The total spin of the ground state of a Heisenberg magnet on a graph of six sites and seven bonds

Site i has spin sᵢ and spin vector Sᵢ (ħ = 1). How large can the total spin of a ground state be, and how much does a larger spin cost?
  (a) H = 3S₁·S₂ + 3S₂·S₃ + S₂·S₄ + S₂·S₅ + 2S₂·S₆ + S₄·S₆ + S₅·S₆, with spin 1 on sites 1, 3, 4, 5 and 6; 1/2 on site 2
  (b) H = 2S₁·S₂ + 2S₂·S₃ + 2S₂·S₄ + 3S₂·S₅ + 2S₂·S₆ + 5S₄·S₆ + 3S₅·S₆, with spin 1/2 on sites 1, 2, 3, 4 and 5; 5/2 on site 6

(a) First take the state with
  S₁ + S₃ (spin 2) and S₂ coupled to spin 3/2 up, with scalar product −3/2 and ⟨S₁ᶻ⟩ = ⟨S₃ᶻ⟩ = 9/10, ⟨S₂ᶻ⟩ = −3/10
  S₄ + S₅ (spin 2) and S₆ coupled to spin 1 up, with scalar product −3 and ⟨S₄ᶻ⟩ = ⟨S₅ᶻ⟩ = 3/4, ⟨S₆ᶻ⟩ = −1/2
In a group of sites at its largest spin p, Sᵢ acts as sᵢ/p times the group's spin, and an inner bond gives sᵢsⱼ. The moments follow from a rule: if spins p and q are coupled to total spin S with Sᶻ = S, the first has the mean z component [S(S+1) + p(p+1) − q(q+1)]/(2S + 2). A bond between separate factors of the state gives ⟨Sᵢᶻ⟩⟨Sⱼᶻ⟩. This gives ⟨H⟩ = 3·(−3/4) + 3·(−3/4) + (−3/10)·(3/4) + (−3/10)·(3/4) + 2·(−3/10)·(−1/2) − 3/2 − 3/2 = −7.65.

If the spins of two groups of sites add up to p ≥ q, the scalar product of their spin vectors is at least −q(p + 1). Two groups of sites whose spins add up to p and q have, at total spin S, a scalar product of at least [S(S+1) − p(p+1) − q(q+1)]/2. When a block's field μ equals one of its allowed values of S, S(S+1)/2 − μS is least there. A multiplet of spin 7/2 or more has a member with Σᵢ Sᵢᶻ ≥ 7/2. On it, write H as the sum of the left sides in
  (1/5)S₂·(S₁ + S₃) ≥ −(1/5)·(1/2)·3 = −3/10
  (4/5)[S₂·(S₁ + S₃) − (5/2)(S₁ + S₂ + S₃)ᶻ] ≥ (4/5)[(35/4 − 3/4 − 6)/2 − 25/4] = −21/5
  S₂·(S₁ + S₃ + S₆) ≥ −(1/2)·4 = −2
  S₂·(S₁ + S₃ + S₄ + S₅ + S₆) ≥ −(1/2)·6 = −3
  S₆·(S₄ + S₅) − 2(S₄ + S₅ + S₆)ᶻ ≥ (6 − 2 − 6)/2 − 4 = −5
  2Σᵢ Sᵢᶻ ≥ 7
The shared terms add up: 1/5 + 4/5 + 1 + 1 = 3 for S₁·S₂, S₂·S₃; −(4/5)·(5/2) + 2 = 0 for S₂ᶻ, S₁ᶻ, S₃ᶻ; 1 + 1 = 2 for S₂·S₆; −1·2 + 2 = 0 for S₆ᶻ, S₄ᶻ, S₅ᶻ. So its energy is at least −15/2 = −7.5.

Every ground state therefore has spin at most 5/2, and reaching spin 7/2 costs at least −15/2 + 153/20 = 0.15. Numerically (uncertified) the two energies are −7.744 and −6.515, so that is 12% of the true cost.

(b) First take the state with
  S₆ and S₂ + S₄ + S₅ (spin 3/2) coupled to spin 1 up, with scalar product −21/4 and ⟨S₂ᶻ⟩ = ⟨S₄ᶻ⟩ = ⟨S₅ᶻ⟩ = −1/4, ⟨S₆ᶻ⟩ = 7/4
  S₁ᶻ = S₃ᶻ = 1/2
This gives ⟨H⟩ = 2·(1/2)·(−1/4) + 2·(−1/4)·(1/2) + 2·(1/4) + 3·(1/4) + 2·(−7/4) + 5·(−7/4) + 3·(−7/4) = −67/4 = −16.75.

Over all pairs of a group with total spin S, Σ Sᵢ·Sⱼ = [S(S+1) − Σ sᵢ(sᵢ+1)]/2. A multiplet of spin 3 or more has a member with Σᵢ Sᵢᶻ ≥ 3. On it, write H as the sum of the left sides in
  (22/3)(−S₁ᶻ) ≥ −11/3
  (22/3)(−S₃ᶻ) ≥ −11/3
  (8/3)[S₂·S₅ − (S₂ + S₅)ᶻ] ≥ (8/3)[(2 − 2·(3/4))/2 − 1] = −2
  (5/3)[S₂·(S₁ + S₃) − (3/2)(S₁ + S₂ + S₃)ᶻ] ≥ (5/3)[(15/4 − 3/4 − 2)/2 − 9/4] = −35/12
  (1/3)[S₂·(S₁ + S₃ + S₅) − 2(S₁ + S₂ + S₃ + S₅)ᶻ] ≥ (1/3)[(6 − 3/4 − 15/4)/2 − 4] = −13/12
  (2/3)S₄·(S₂ + S₆) ≥ −(2/3)·(1/2)·4 = −4/3
  (7/3)[S₆·(S₄ + S₅) − (5/2)(S₄ + S₅ + S₆)ᶻ] ≥ (7/3)[(35/4 − 35/4 − 2)/2 − 25/4] = −203/12
  (2/3)[S₆·(S₂ + S₄ + S₅) − 2(S₂ + S₄ + S₅ + S₆)ᶻ] ≥ (2/3)[(6 − 35/4 − 15/4)/2 − 4] = −29/6
  (4/3)[S₂·S₄ + S₂·S₆ + S₄·S₆ − (5/2)(S₂ + S₄ + S₆)ᶻ] ≥ (4/3)[(35/4 − 2·(3/4) − 35/4)/2 − 25/4] = −28/3
  (21/2)Σᵢ Sᵢᶻ ≥ 63/2
Here −22/3 − (5/3)·(3/2) − (1/3)·2 + 21/2 = 0 for S₁ᶻ, S₃ᶻ; 8/3 + 1/3 = 3 for S₂·S₅; −8/3 − (5/3)·(3/2) − (1/3)·2 − (2/3)·2 − (4/3)·(5/2) + 21/2 = 0 for S₂ᶻ; −8/3 − (1/3)·2 − (7/3)·(5/2) − (2/3)·2 + 21/2 = 0 for S₅ᶻ; 5/3 + 1/3 = 2 for S₁·S₂, S₂·S₃; 2/3 + 4/3 = 2 for S₂·S₄, S₂·S₆; 2/3 + 7/3 + 2/3 + 4/3 = 5 for S₄·S₆; 7/3 + 2/3 = 3 for S₅·S₆; −(7/3)·(5/2) − (2/3)·2 − (4/3)·(5/2) + 21/2 = 0 for S₆ᶻ, S₄ᶻ. So its energy is at least −57/4 = −14.25.

Every ground state therefore has spin at most 2, and reaching spin 3 costs at least −57/4 + 67/4 = 5/2 = 2.5. Numerically the two energies are −17.296 and −11.806, so that is 46% of the true cost.